Temple's bound for an excited level of HeH₅⁶⁺ as a square umbrella

Nucleus 1 (charge 1) is at (0,0,0); nuclei 2–5 (charge 1) are at height z = −0.6, 0.84 from the z axis, at azimuths 0°, 90°, 180° and 270°; nucleus 6 (charge 2) is at (0,0,1.44). They are held fixed. An electron in ℝ³, at distances r₁, …, r₆ from them, has H = −½Δ − 1/r₁ − … − 1/r₅ − 2/r₆ in atomic units. We enclose the lowest level E that transforms like x²−y² under C₄v, about the centroid, from a trial function's mean ⟨H⟩ and variance σ².

Bounds are rounded outwards (lower ones down, upper ones up), and gaps come from the printed numbers. Each basis's ⟨H⟩ and Eckart's numerator are rounded up, and ρ and Eckart's denominator down.

The point group C₄v makes the sites within {2–5} equivalent. The distances, which the sums use unrounded, are
site | to 1 | to 2 | to 3 | to 4 | to 5 | to 6 | others' charge/distance, summed
1 | 0 | 1.03 | 1.03 | 1.03 | 1.03 | 1.44 | 5.26
2 | 1.03 | 0 | 1.19 | 1.68 | 1.19 | 2.21 | 4.15
6 | 1.44 | 2.21 | 2.21 | 2.21 | 2.21 | 0 | 2.51

All trial functions below have E's symmetry. If ρ is at most the next level of that symmetry, then ⟨(H−E)(H−ρ)⟩ ≥ 0, so E ≥ ⟨H⟩ − σ²/(ρ − ⟨H⟩) once ⟨H⟩ < ρ. Birman–Schwinger with N Sturmian shells on each of the 6 sites and a bounded tail certifies these floors under the first three such levels:
N | lowest | second | third | time
2 | −4.20 | −3.02 | −2.90 | 20 ms
4 | −2.56 | −1.74 | −1.51 | 10 ms
6 | −2.42 | −1.57 | −1.38 | 20 ms
8 | −2.39 | −1.55 | −1.36 | 50 ms
12 | −2.39 | −1.54 | −1.35 | 0.4 s
17 | −2.381 | −1.538 | −1.346 | 3.0 s
So take ρ = −1.54.

As a first trial function u, add up
10e^(−0.4rᵢ²) + 5e^(−2rᵢ²) + e^(−12rᵢ²) for i = 2,4, and its negative for i = 3,5.
With T = −½Δ and V = T − H, normalized u has ⟨T⟩ = 2.010, ⟨V⟩ = 4.317, ‖Tu‖² = 7.438, 2⟨Tu,Vu⟩ = 24.002 and ⟨V²⟩ = 22.431. So ⟨H⟩ is in [−2.308, −2.307] and σ² = ‖Hu‖² − ⟨H⟩² ≈ 7.438 − 24.002 + 22.431 − 5.324, from unrounded integrals, is at most 0.544, which gives E ≥ −2.308 − 0.544/0.767 ≥ −3.02.

Now give each site Gaussians with exponents 0.04×2.5ʲ, j = 0–32 for s, 0–16 for p, 0–7 for d and 2–5 for f, and keep their combinations of that symmetry; the interval integrals take 9.0 s. Temple uses the Ritz vector, and Lehmann's bound is Temple's maximized over the basis, which grows in j or in angular momentum, whichever gives the smaller σ². The split is the percentage of σ² within 0.06 of a site, from 0.06 to 0.6, and beyond 0.6 (uncertified).
basis | size | ⟨H⟩ | σ² ≤ | split | Temple | Lehmann | its gap/(−E)
s, j≤4 | 5 | −2.307 | 0.702 | 38/48/14 | −3.23 | −2.71 | 17%
s, j≤7 | 8 | −2.327 | 0.337 | 68/15/17 | −2.76 | −2.60 | 11%
s, j≤11 | 12 | −2.327 | 0.123 | 37/15/48 | −2.49 | −2.47 | 6.0%
sp, j≤11 | 36 | −2.3742 | 0.0627 | 68/7/25 | −2.450 | −2.438 | 2.7%
sp, j≤16 | 51 | −2.3742 | 0.0249 | 19/17/64 | −2.405 | −2.398 | 1.0%
spd, j≤16 | 91 | −2.37896 | 0.00505 | 89/5/6 | −2.3850 | −2.3834 | 0.19%
spd, j≤21 | 96 | −2.37896 | 0.00106 | 45/24/31 | −2.3803 | −2.3800 | 0.044%
spdf, j≤21 | 120 | −2.378995 | 0.000498 | 90/3/7 | −2.37959 | −2.37954 | 0.023%
spdf, j≤26 | 125 | −2.3789958 | 9.88×10⁻⁵ | 48/17/35 | −2.379114 | −2.379089 | 0.0039%
spdf, j≤32 | 131 | −2.3789958 | 5.66×10⁻⁵ | 8/31/61 | −2.379064 | −2.379040 | 0.0019%
In the last row Temple's bound is 5.66×10⁻⁵/0.839 ≈ 6.7×10⁻⁵ under ⟨H⟩, and beats the Sturmian floor −2.381.

Raising the top exponent from 9.1×10⁶ to 8.9×10⁸ divides σ² by 5.0 and lifts Temple's bound by 0.00048, while the unrounded ⟨H⟩ moves by less than 10⁻⁹.

Leaving out some of the 131 functions moves the two unrounded bounds as follows:
left out | ⟨H⟩ rises by | Lehmann falls by
j>11 | 1.7×10⁻⁶ | 0.0085
exponents up to 0.1 | 4.3×10⁻⁶ | 5.4×10⁻⁶
p | 0.00026 | 0.0065
d | 0.00024 | 0.0037
f | 3.2×10⁻⁵ | 0.00041
those on {1} | 2.9×10⁻⁵ | 0.00064
those on {2–5} | 0.022 | 0.045
those on {6} | 8.1×10⁻⁵ | 0.00043

The second level's floor from N = 2, −3.02, is under E itself and can't serve as ρ. With ρ = −1.74 from N = 4, Temple's last gap would be 8.9×10⁻⁵ in place of 6.7×10⁻⁵. Lehmann's method with two levels under ρ = −1.35 gives E ≥ −2.379045, no gain. Its floor for the second level of this symmetry, with the second Ritz value, puts that level in [−1.53736, −1.53688], which is [0.84163, 0.84216] above E. By Eckart's inequality, at most (⟨H⟩ − E)/(ρ − E) ≤ 4.5×10⁻⁵/0.839 ≤ 5.4×10⁻⁵ of the last Ritz vector's squared norm lies outside the true state. Altogether −2.37904 ≤ E ≤ −2.3789958.